Sturmian bounds for H₅⁴⁺ as a piece of the face-centred cubic lattice

Nuclei 1–5, each of charge 1, are fixed at (0,0,1), (1,0,0), (2,0,1), (3,1,1) and (4,0,1), in units of 4/√2. An electron in ℝ³, at distances r₁, …, r₅ from them, has H = −½Δ − 1/r₁ − … − 1/r₅ in atomic units. We enclose its ground energy E.

Bounds are rounded outwards (lower ones down, upper ones up), and the ratios Mv/v up for E's lower bound and down for its upper one. Gaps and percentages of −E come from the printed bounds.

The point group C₂ makes the sites within {1,5} and {2,4} equivalent. The table gives the distances Rᵢⱼ, the potential of the other charges Zⱼ, and ⟨H⟩ (rounded up) in each nucleus's own 1s orbital. Distances, overlaps and matrices are shown rounded, but used unrounded.
site | to 1 | to 2 | to 3 | to 4 | to 5 | Σ Zⱼ/Rᵢⱼ | 1s energy
1 | 0 | 4 | 5.66 | 8.94 | 11.3 | 0.627 | −1.12
2 | 4 | 0 | 4 | 6.93 | 8.94 | 0.756 | −1.25
3 | 5.66 | 4 | 0 | 4 | 5.66 | 0.854 | −1.35
Site 3 gives E ≤ −1.35, and merging all 5 units of charge gives E ≥ −12.5.

In the inner product of −½Δ + k²/2, k/rᵢ = Σₙ Pᵢₙ/n, where Pᵢₙ projects on the n² Sturmians of shell n about site i (hydrogen orbitals, all with exponent k). So H ≥ −k²/2 exactly when K = Σ ZᵢPᵢₙ/n is at most k (Birman–Schwinger). Past shell N, replacing 1/n by 1/(N+1) raises K and gives a lower bound on E, while replacing it by 0 gives an upper bound. As Σₙ Pᵢₙ = 1, either leaves a finite matrix.

For N = 1, K ≤ 2.5 + ½Σ ZᵢPᵢ₁, and that sum's nonzero eigenvalues are those of Mᵢⱼ = S(Rᵢⱼ)Zⱼ, with the overlap S(R) = (1+kR)e^(−kR). For a positive v, the top one lies between the least and greatest (Mv)ᵢ/vᵢ (Collatz–Wielandt). At k = 3.05, S(4) = 6.6×10⁻⁵ and the rest are under 0.0005. With v = 1 the greatest ratio is 1.001. So K ≤ 2.5 + 1.001/2 ≤ 3.05, and E ≥ −4.65125.
For the upper bound, K ≥ Σ ZᵢPᵢ₁. At k = 1.1, S(4) = 0.066, S(5.66) = 0.014, S(6.93) = 0.0042, S(8.94) = 0.00058 and the rest are under 0.0005. Here are M, with its columns summed over equivalent sites, and a v:
M | 1,5 | 2,4 | 3 | v | Mv/v
1 | 1.000 | 0.067 | 0.014 | 1 | 1.162
2 | 0.067 | 1.004 | 0.066 | 2 | 1.103
3 | 0.029 | 0.133 | 1 | 2 | 1.146
So K reaches 1.103 ≥ 1.1, and E ≤ −0.605.

More shells, with k tuned, give these bounds in interval arithmetic. Only functions invariant under C₂ are needed, as the ground state is positive.
N | functions | tail 5/(N+1) | lower | upper | gap/(−E) | time
1 | 3 | 5/2 | −4.51 | −0.62 | 284% | 20 ms
2 | 13 | 5/3 | −2.73 | −0.74 | 145% | 10 ms
3 | 36 | 5/4 | −2.02 | −0.91 | 81% | 10 ms
4 | 76 | 1 | −1.68 | −1.06 | 45% | 20 ms
6 | 229 | 5/7 | −1.46 | −1.27 | 14% | 70 ms
8 | 512 | 5/9 | −1.411 | −1.345 | 4.8% | 0.2 s
12 | 1628 | 5/13 | −1.392 | −1.371 | 1.5% | 2.7 s
From N = 8 to 12 the gap falls like N^−2.8. The upper bound passes site 3's −1.35 by N = 12. An uncertified Ritz calculation in 251 Gaussians gives −1.383.

A cut only misprices the weight beyond it. Here, uncertified, are the N = 12 trial state's weights ⟨Pᵢₙ⟩ in percent, the Gaussians' ⟨1/rᵢ⟩ = −∂E/∂Zᵢ, and the same derivative of the N = 2 lower bound.
site | n=1 | 2 | 3 | 4 | 5 | 6 | 7 | 8 | n>8 | ⟨1/rᵢ⟩ | at N=2
1 | 0.4 | 0.9 | 3.5 | 10.3 | 18.9 | 22.3 | 17.7 | 9.5 | 16.5 | 0.184 | 0.907
2 | 7.2 | 7.2 | 13.3 | 23.3 | 23.8 | 11.4 | 4.0 | 2.7 | 7.1 | 0.320 | 1.16
3 | 57.4 | 22.3 | 8.1 | 5.7 | 3.6 | 0.9 | 0.7 | 0.2 | 1.1 | 0.809 | 1.30
So ⟨−½Δ⟩ ≈ −1.383 + 2×0.184 + 2×0.320 + 0.809 ≈ 0.43. Cutting only some sites from 8 shells to 2 drops the lower bound from −1.411 to −1.955 for {1,5} (40% of −E), −1.836 for {2,4} (31%) and −1.525 for {3} (8.3%).

Changing the charge of {3}, at N = 8:
charge | E
0.25 | [−1.15, −1.03]
0.5 | [−1.21, −1.10]
0.75 | [−1.280, −1.196]
1 | [−1.411, −1.345]
1.25 | [−1.70, −1.56]
1.5 | [−2.09, −1.84]
E is concave in it, with slope −⟨1/r₃⟩. So the chords from 1 to 0.5 and 1.25 prove 0.27 ≤ ⟨1/r₃⟩ ≤ 1.42.